Sums of squares for a spin-½ chain with XYY, YYX, XZ, ZX and Z terms

Each site n ∈ ℤ has a spin ½, with Pauli matrices Xₙ, Yₙ, Zₙ, and

H = Σₙ [XₙYₙ₊₁Yₙ₊₂ + YₙYₙ₊₁Xₙ₊₂ + 0.5 (XₙZₙ₊₁ + ZₙXₙ₊₁ + Zₙ)].

Bound the ground-state energy per site, e, by writing H as a constant plus squares.

Bounds are rounded outwards (lower ones down, upper ones up), but values after ≈ are rounded to the nearest. Gaps come from the printed numbers.

Term by term, e ≥ −3.5. Anticommuting terms do better, with a term shared among its translates where that helps: (0.5X₁Y₂Y₃ + 0.5X₃Y₄Y₅ + 0.5X₃Z₄ + 0.5Z₃)² = 1 and (0.5Y₁Y₂X₃ + 0.5Y₂Y₃X₄ + 0.5Z₃X₄)² = 0.75, so e ≥ −1 − √0.75 ≥ −1.867.

A square A†A has a nonnegative mean, and a Pauli string's lies in [−1, 1]. Write ≃ for equality once summed over translates.
A = 3 − X₂ + Z₃ + 2Z₃X₄ + 2Y₁Y₂X₃ + 2Y₂Y₃X₄ has A†A = 23 − 6X₂ + 6Z₃ + 4X₄ − 2X₂Z₃ + 12Z₃X₄ + 12Y₁Y₂X₃ − 4X₂Z₃X₄ + 12Y₂Y₃X₄ ≃ 23 − 2X₁ + 6Z₁ − 2X₁Z₂ + 12Z₁X₂ − 4X₁Z₂X₃ + 24Y₁Y₂X₃.
B = 3 + Z₃ + X₂Z₃ + X₃Z₄ + X₁Y₂Y₃ + X₂Y₃Y₄ + 2X₃Y₄Y₅ has B†B = 18 + 2X₂ + 6Z₃ + 6X₂Z₃ + 6X₃Z₄ + 6X₁Y₂Y₃ + 2X₁Z₂X₃ + 6X₂Y₃Y₄ + 2X₂Z₃X₄ + 12X₃Y₄Y₅ ≃ 18 + 2X₁ + 6Z₁ + 12X₁Z₂ + 24X₁Y₂Y₃ + 4X₁Z₂X₃.
The summand of H is then ≃ (1/24) A†A + (1/24) B†B − 41/24 + (1/12) X₁Z₂, so e ≥ −41/24 − 1/12 = −43/24 ≈ −1.7917.

A better choice:
C = 10 + 3Z₃ + 3X₂Z₃ + iY₂X₃ + 2X₃Z₄ + 4X₁Y₂Y₃ + 4X₂Y₃Y₄ + 5X₃Y₄Y₅ has C†C = 180 + 18X₂ + 60Z₃ + 60X₂Z₃ − 6Y₂Y₃ + 40X₃Z₄ + 8X₁Z₃ + 80X₁Y₂Y₃ + 24X₁Z₂X₃ + 80X₂Y₃Y₄ + 16X₂Z₃X₄ + 100X₃Y₄Y₅ ≃ 180 + 18X₁ + 60Z₁ + 100X₁Z₂ − 6Y₁Y₂ + 8X₁Z₃ + 260X₁Y₂Y₃ + 40X₁Z₂X₃.
D = 12 + 4Z₃ − X₂X₃ + 3X₂Z₃ + Z₂X₃ + 3Z₃X₄ + 5Y₁Y₂X₃ + 5Y₂Y₃X₄ + 5Y₃Y₄X₅ has D†D = 255 + 24X₂ + 96Z₃ + 24X₄ − 24X₂X₃ + 72X₂Z₃ + 6Y₂Y₃ + 24Z₂X₃ + 72Z₃X₄ + 18X₂X₄ + 120Y₁Y₂X₃ − 30Y₁Z₂Y₃ + 10X₂Z₃X₄ + 120Y₂Y₃X₄ + 30Z₂X₃X₄ + 10Z₂Z₃X₄ + 30X₃Z₄X₅ + 120Y₃Y₄X₅ ≃ 255 + 48X₁ + 96Z₁ − 24X₁X₂ + 72X₁Z₂ + 6Y₁Y₂ + 96Z₁X₂ + 18X₁X₃ + 40X₁Z₂X₃ + 360Y₁Y₂X₃ − 30Y₁Z₂Y₃ + 30Z₁X₂X₃ + 10Z₁Z₂X₃.
E = 4 + 4iY₁ − 4X₂ + 5X₁X₂ − 2X₂X₃ − 2X₂Z₃ + 11iY₂X₃ − 2Z₂X₃ + 4Y₁Y₂X₃ + 8Y₂Y₃X₄ has E†E ≃ 286 − 100X₁ + 60Z₁ + 24X₁X₂ − 16X₁Z₂ + 8Y₁Y₂ + 208Z₁X₂ − 20X₁X₃ − 20X₁Z₃ − 142X₁Z₂X₃ + 184Y₁Y₂X₃ + 16Y₁Z₂Y₃ − 32Z₁X₂X₃ − 8Z₁Z₂X₃.
The summand of H is then ≃ 0.00385 C†C + 0.00182 D†D + 0.00156 E†E − 1.60326 − 0.00066 X₁ + 0.00068 Z₁ + 0.00624 X₁X₂ + 0.00892 X₁Z₂ − 0.0003 Y₁Y₂ + 0.0008 Z₁X₂ − 0.00156 X₁X₃ + 0.0004 X₁Z₃ − 0.001 X₁Y₂Y₃ − 0.00528 X₁Z₂X₃ + 0.05776 Y₁Y₂X₃ + 0.02964 Y₁Z₂Y₃ − 0.00468 Z₁X₂X₃ − 0.00572 Z₁Z₂X₃, so e ≥ −1.7269, after subtracting the sizes of the leftover strings.

Matrix-product states of bond dimension χ give e ≤ −1.316 (χ = 2), −1.415 (χ = 4), −1.429 (χ = 8) and −1.430 (χ = 16 to 32). From its unrounded means, the best has ⟨C†C⟩ = 25.4, ⟨D†D⟩ = 32.5 and ⟨E†E⟩ = 38.7. With their weights these contribute 0.098 + 0.059 + 0.060 = 0.217 to its excess of about 0.297 over −1.7269, and the leftover strings the rest. The best product state found has −1.021, which puts the correlation energy at about 0.409. Gaps to −1.430 below are fractions of that.

A semidefinite program finds the best squares built from all strings, of limited length, in a window of sites, with leftover terms of H bounded by their size:

most factors | most sites spanned | window | strings | e ≥ | gap | time
1 | 1 | 4 | 13 | −3.095 | 407% | 0.01 s
1 | 1 | 12 | 37 | −3.093 | 407% | 0.02 s
2 | 2 | 4 | 40 | −1.751 | 78% | 0.02 s
2 | 2 | 10 | 112 | −1.716 | 70% | 0.3 s
2 | 3 | 6 | 100 | −1.578 | 36% | 0.2 s
3 | 3 | 4 | 112 | −1.669 | 58% | 0.1 s
3 | 3 | 6 | 208 | −1.538 | 26% | 2 s
2 | 3 | 10 | 184 | −1.553 | 30% | 2 s

So −1.538 ≤ e ≤ −1.430. The lower bound comes from the row (3, 3, 6), by a separate certificate that is not printed. The row (2, 3, 6) falls from −1.578 to −1.642 when the squares may not use Yₙ anywhere, −1.609 without XₙYₙ₊₁, −1.609 without YₙXₙ₊₁, −1.593 without Xₙ, −1.593 without XₙZₙ₊₁, −1.593 without ZₙXₙ₊₁, −1.587 without YₙZₙ₊₁ and −1.587 without ZₙYₙ₊₁. Other strings, which it uses no more than these, were not tested.

uncertified mean | best row's optimum | trial state
XₙYₙ₊₁Yₙ₊₂ | −0.504 | −0.477
YₙYₙ₊₁Xₙ₊₂ | −0.504 | −0.477
XₙZₙ₊₁ | −0.419 | −0.445
ZₙXₙ₊₁ | −0.419 | −0.445
Zₙ | −0.220 | −0.062
Xₙ | −0.051 | −0.243
XₙXₙ₊₁ | 0.107 | 0.060
YₙYₙ₊₁ | 0.165 | 0.285
XₙXₙ₊₂ | 0.045 | 0.033